Positive operators on two qubits: is AB + BA ≥ 0?

X, Y, Z are Pauli matrices, and a string is a product of them. Show that A and B are nonnegative, and decide whether AB + BA ≥ 0, as it would be for numbers.
  (a) A = 5 − 3Z₂ − Z₁Z₂ + Y₁Y₂; B = 6 + 3X₂ − X₁X₂ − 3X₁Z₂
  (b) A = 9 − 3Z₂ + 4Z₁Z₂ + 3Y₁Y₂; B = 5 + X₂ − 2X₁X₂ + 2X₁Z₂
  (c) A = 7 − Z₂ + 4Z₁Z₂ − 2Y₁Y₂; B = 5 − 3X₂ − X₁X₂ − X₁Z₂
  (d) A = 6 + 4Z₂ + Z₁Z₂ − 2Y₁Y₂; B = 6 + 4X₂ − X₁X₂ + 2X₁Z₂

Bounds are rounded outwards (lower ones down, upper ones up).

(a) A sum Σ aP of mutually anticommuting strings squares to Σ a², so it is at least −√(Σ a²). Splitting the terms into such groups,
  −3Z₂ + Y₁Y₂ ≥ −√(9 + 1) = −√10
  −Z₁Z₂ ≥ −1
and A ≥ 4 − √10 ≥ 0.83. Likewise
  3X₂ − 3X₁Z₂ ≥ −√(9 + 9) = −3√2
  −X₁X₂ ≥ −1
and B ≥ 5 − 3√2 ≥ 0.75. If A and B commuted, that would settle it. But AB − BA = −18iY₂ + 6iX₁Y₂ − 6iZ₁Y₂ + 6iY₁ − 6iY₁Z₂.

Anticommuting pairs drop out of the symmetric product: AB + BA = 60 + 18X₁ − 36Z₂ + 10Y₁Y₂ − 10Z₁Z₂ − 6Z₁X₂ + 30X₂ − 10X₁X₂ − 30X₁Z₂. The question is whether M = AB + BA = 60 + 2H is nonnegative, where H = 9X₁ − 18Z₂ + 5Y₁Y₂ − 5Z₁Z₂ − 3Z₁X₂ + 15X₂ − 5X₁X₂ − 15X₁Z₂.

Take the state (unnormalized, with Z = 1 on ↑):
  6|↑↑⟩ − 3|↑↓⟩ − |↓↑⟩ + 3|↓↓⟩ on sites 1 and 2, with ⟨X₁⟩ = ⟨Y₁Y₂⟩ = ⟨Z₁X₂⟩ = −6/11, ⟨X₂⟩ = −42/55, ⟨Z₂⟩ = 19/55, ⟨X₁X₂⟩ = 42/55, ⟨X₁Z₂⟩ = 6/55, ⟨Z₁Z₂⟩ = 7/11
This gives ⟨H⟩ = 9·(−6/11) − 18·(19/55) + 5·(−6/11) − 5·(7/11) − 3·(−6/11) + 15·(−42/55) − 5·(42/55) − 15·(6/55) = −1777/55 ≤ −32.3090. Then ⟨M⟩ = 60 + 2·(−1777/55) = −254/55 ≤ −4.6181, so the inequality is false. M's least eigenvalue (uncertified) is about −4.965.

(b) Grouping the terms,
  −3Z₂ + 3Y₁Y₂ ≥ −√(9 + 9) = −3√2
  4Z₁Z₂ ≥ −4
and A ≥ 5 − 3√2 ≥ 0.75. Likewise
  −2X₁X₂ + 2X₁Z₂ ≥ −√(4 + 4) = −2√2
  X₂ ≥ −1
and B ≥ 4 − 2√2 ≥ 1.17. But AB − BA = −6iY₂ + 12iX₁Y₂ + 8iZ₁Y₂ + 16iY₁ − 6iY₁Z₂.

Now AB + BA = 90 − 12X₁ − 30Z₂ + 46Y₁Y₂ + 52Z₁Z₂ + 12Z₁X₂ + 18X₂ − 36X₁X₂ + 36X₁Z₂. The question is whether M = AB + BA = 90 + 2H is nonnegative, where H = −6X₁ − 15Z₂ + 23Y₁Y₂ + 26Z₁Z₂ + 6Z₁X₂ + 9X₂ − 18X₁X₂ + 18X₁Z₂.

Take the state:
  |↑↑⟩ + |↑↓⟩ − 4|↓↑⟩ + |↓↓⟩ on sites 1 and 2, with ⟨X₁⟩ = ⟨X₂⟩ = ⟨X₁X₂⟩ = −6/19, ⟨Z₂⟩ = 15/19, ⟨X₁Z₂⟩ = ⟨Y₁Y₂⟩ = −10/19, ⟨Z₁X₂⟩ = 10/19, ⟨Z₁Z₂⟩ = −15/19
This gives ⟨H⟩ = −6·(−6/19) − 15·(15/19) + 23·(−10/19) + 26·(−15/19) + 6·(10/19) + 9·(−6/19) − 18·(−6/19) + 18·(−10/19) = −875/19 ≤ −46.0526. Then ⟨M⟩ = 90 + 2·(−875/19) = −40/19 ≤ −2.1052, so the inequality is false. M's least eigenvalue is about −3.014.

(c) Grouping the terms,
  −Z₂ − 2Y₁Y₂ ≥ −√(1 + 4) = −√5
  4Z₁Z₂ ≥ −4
and A ≥ 3 − √5 ≥ 0.76. Likewise
  −3X₂ − X₁Z₂ ≥ −√(9 + 1) = −√10
  −X₁X₂ ≥ −1
and B ≥ 4 − √10 ≥ 0.83. But AB − BA = 6iY₂ + 2iX₁Y₂ − 24iZ₁Y₂ − 8iY₁ − 12iY₁Z₂.

Now AB + BA = 70 + 2X₁ − 10Z₂ − 12Y₁Y₂ + 36Z₁Z₂ + 4Z₁X₂ − 42X₂ − 14X₁X₂ − 14X₁Z₂. The question is whether M = AB + BA = 70 + 2H is nonnegative, where H = X₁ − 5Z₂ − 6Y₁Y₂ + 18Z₁Z₂ + 2Z₁X₂ − 21X₂ − 7X₁X₂ − 7X₁Z₂.

Take the state:
  |↑↑⟩ + 2|↑↓⟩ + 3|↓↑⟩ + |↓↓⟩ on sites 1 and 2, with ⟨X₁⟩ = ⟨X₂⟩ = ⟨Y₁Y₂⟩ = 2/3, ⟨Z₂⟩ = 1/3, ⟨X₁X₂⟩ = 14/15, ⟨X₁Z₂⟩ = 2/15, ⟨Z₁X₂⟩ = −2/15, ⟨Z₁Z₂⟩ = −11/15
This gives ⟨H⟩ = 2/3 − 5·(1/3) − 6·(2/3) + 18·(−11/15) + 2·(−2/15) − 21·(2/3) − 7·(14/15) − 7·(2/15) = −599/15 ≤ −39.9333. Then ⟨M⟩ = 70 + 2·(−599/15) = −148/15 ≤ −9.8666, so the inequality is false. M's least eigenvalue is about −10.094.

(d) Grouping the terms,
  4Z₂ − 2Y₁Y₂ ≥ −√(16 + 4) = −2√5
  Z₁Z₂ ≥ −1
and A ≥ 5 − 2√5 ≥ 0.52. Likewise
  4X₂ + 2X₁Z₂ ≥ −√(16 + 4) = −2√5
  −X₁X₂ ≥ −1
and B ≥ 5 − 2√5 ≥ 0.52. But AB − BA = 32iY₂ − 8iX₁Y₂ + 8iZ₁Y₂ + 4iY₁ + 16iY₁Z₂.

Now AB + BA = 72 + 16X₁ + 48Z₂ − 22Y₁Y₂ + 8Z₁Z₂ − 8Z₁X₂ + 48X₂ − 12X₁X₂ + 24X₁Z₂. The question is whether M = AB + BA = 72 + 2H is nonnegative, where H = 8X₁ + 24Z₂ − 11Y₁Y₂ + 4Z₁Z₂ − 4Z₁X₂ + 24X₂ − 6X₁X₂ + 12X₁Z₂.

Take the state:
  2|↑↑⟩ − 5|↑↓⟩ − 3|↓↑⟩ + 2|↓↓⟩ on sites 1 and 2, with ⟨X₁⟩ = ⟨X₂⟩ = −16/21, ⟨Z₂⟩ = −8/21, ⟨X₁X₂⟩ = 19/21, ⟨X₁Z₂⟩ = 4/21, ⟨Y₁Y₂⟩ = 11/21, ⟨Z₁X₂⟩ = −4/21, ⟨Z₁Z₂⟩ = −13/21
This gives ⟨H⟩ = 8·(−16/21) + 24·(−8/21) − 11·(11/21) + 4·(−13/21) − 4·(−4/21) + 24·(−16/21) − 6·(19/21) + 12·(4/21) = −309/7 ≤ −44.1428. Then ⟨M⟩ = 72 + 2·(−309/7) = −114/7 ≤ −16.2857, so the inequality is false. M's least eigenvalue is about −16.390.